Saturation field of competing exchange on a 3/8-depleted triangular lattice, J = (1, −3, 1)

Spins 1/2 sit on an infinite triangular lattice with 3/8 of its sites removed. Its 2D cell has ten sites (A, B1 to B6, C1 to C3), and C2(0,−1) is C2 shifted by (0,−1) cells. Each cell's 18 bonds form three symmetry classes:
class 1, J₁ = 1: B1–C1, B2–C2, B3–C3, B4–C2(0,−1), B5–C1(−1,0), B6–C3(−1,1) (making three-site paths)
class 2, J₂ = −3: A–B1, A–B2, A–B3, A–B4, A–B5, A–B6 (making six-arm stars)
class 3, J₃ = 1: B1–B2, B1–B3, B2–B6, B3–B4, B4–B5, B5–B6 (making hexagons)
H = Σ J Sᵢ·Sⱼ − h Σ Sᶻᵢ counts each bond once, with ħ = 1. Bound h*, the least h at which the fully polarized state is a ground state.

Bounds are rounded outwards (lower ones down, upper ones up). Gaps come from the printed bounds.

Let p₁, p₂, p₃ average the singlet projector Π = 1/4 − S·S by class, and n average ν = 1/2 − Sᶻ. A cell's energy exceeds the polarized state's by −6p₁ + 18p₂ − 6p₃ + 10hn. Since 0 ≤ Πᵢⱼ ≤ νᵢ + νⱼ, and the antiferromagnetic couplings sum to 0 at A, 3 at B1 and 2 at C1, h* ≤ 3.

Give a magnon, or one flipped spin, the amplitudes u = 0, 2, −3, −3, 3, −2, 3, 0, 5, 5 on A, B1, B2, B3, B4, B5, B6, C1, C2, C3, changing sign with each step along the second axis. A bond's Π is then (Δu)²/2, and by class Σ(Δu)² is 2 × 2² + 4 × 8² = 264, 2 × 2² + 4 × 3² = 44 and 4 × 5² + 2 × 6² = 172. So h* ≥ (264 − 3 × 44 + 172)/(2 × 94) = 76/47 > 1.617.

This optimized state lies below the polarized one for h under its entry, by interval arithmetic.
state | h* ≥
one magnon, with Bloch phases (120°, −120°) per cell | 1.658
A search for compact bound states of two, three or four magnons found none that beats one magnon.

Spread the coefficients of −6p₁ + 18p₂ − 6p₃ + 10hn over a cluster to make an operator W, perhaps with added terms whose weights cancel over equivalent places. If W ≥ 0, then summing its symmetry copies shows that no state lies below the polarized one, so h* ≤ h. Here are three of 34 clusters tried with tuned weights, each the best trade-off of bound and simplicity in its size range:
I, a triangle with two of its six neighbours and two further sites: A, B1, B2, C1, C2, B4(0,1), B5(1,0)
II, C1 with its two neighbours and six further sites: C1, B1, B5(1,0), A, A(1,0), B2, B3, B4(1,0), B6(1,0)
III, a 9-site ring with three of its nine neighbours: B1, B2, C2, B4(0,1), B3(0,1), C3(0,1), B6(1,0), B5(1,0), C1, A, A(1,0), A(0,1)
The table has the best h at which a search by Newton's method certified each, to 0.001, with the number of free weights in brackets.
cluster | sites | equal weights | tuned weights | added pair terms | added three-site terms | gap relative to 1.658 | seconds
I | 7 | 1.867 | 1.708 (2) | 1.708 (4) | 1.708 (5) | 3.0% | 1
II | 9 | 2.809 | 1.708 (2) | 1.708 (4) | 1.708 (5) | 3.0% | 2
III | 12 | 1.659 | none free | none free | not run | 0.060% | 0.8

At h = 1.66, number the sites of III from 1 to 12 and share out these weights evenly:
Π, class 1, total −6: −6 over 1–9, 2–3, 3–4, 5–6, 6–7, 8–9
Π, class 2, total 18: 18 over 1–10, 2–10, 4–12, 5–12, 7–11, 8–11
Π, class 3, total −6: −6 over 1–2, 4–5, 7–8
ν, A sites, total 1.66: 1.66 over 10, 11, 12
ν, B sites, total 9.96: 9.96 over 1, 2, 4, 5, 7, 8
ν, C sites, total 4.98: 4.98 over 3, 6, 9
With 1 to 6 flipped spins, W's lowest levels are 0.0011, 0.10, 0.33, 1.3, 2.2, 3.0, and no other sector of flipped spins goes below the least of them. Interval Cholesky factorization proves W ≥ 0.0010 outside the polarized state, where it vanishes, so h* ≤ 1.66. The table's 1.659 comes from a separate certificate at that h, with equal weights.

The best upper bound is the table's entry for III with equal weights, whose certificate isn't printed. So 1.658 ≤ h* ≤ 1.659. The two sides are only 0.001 apart.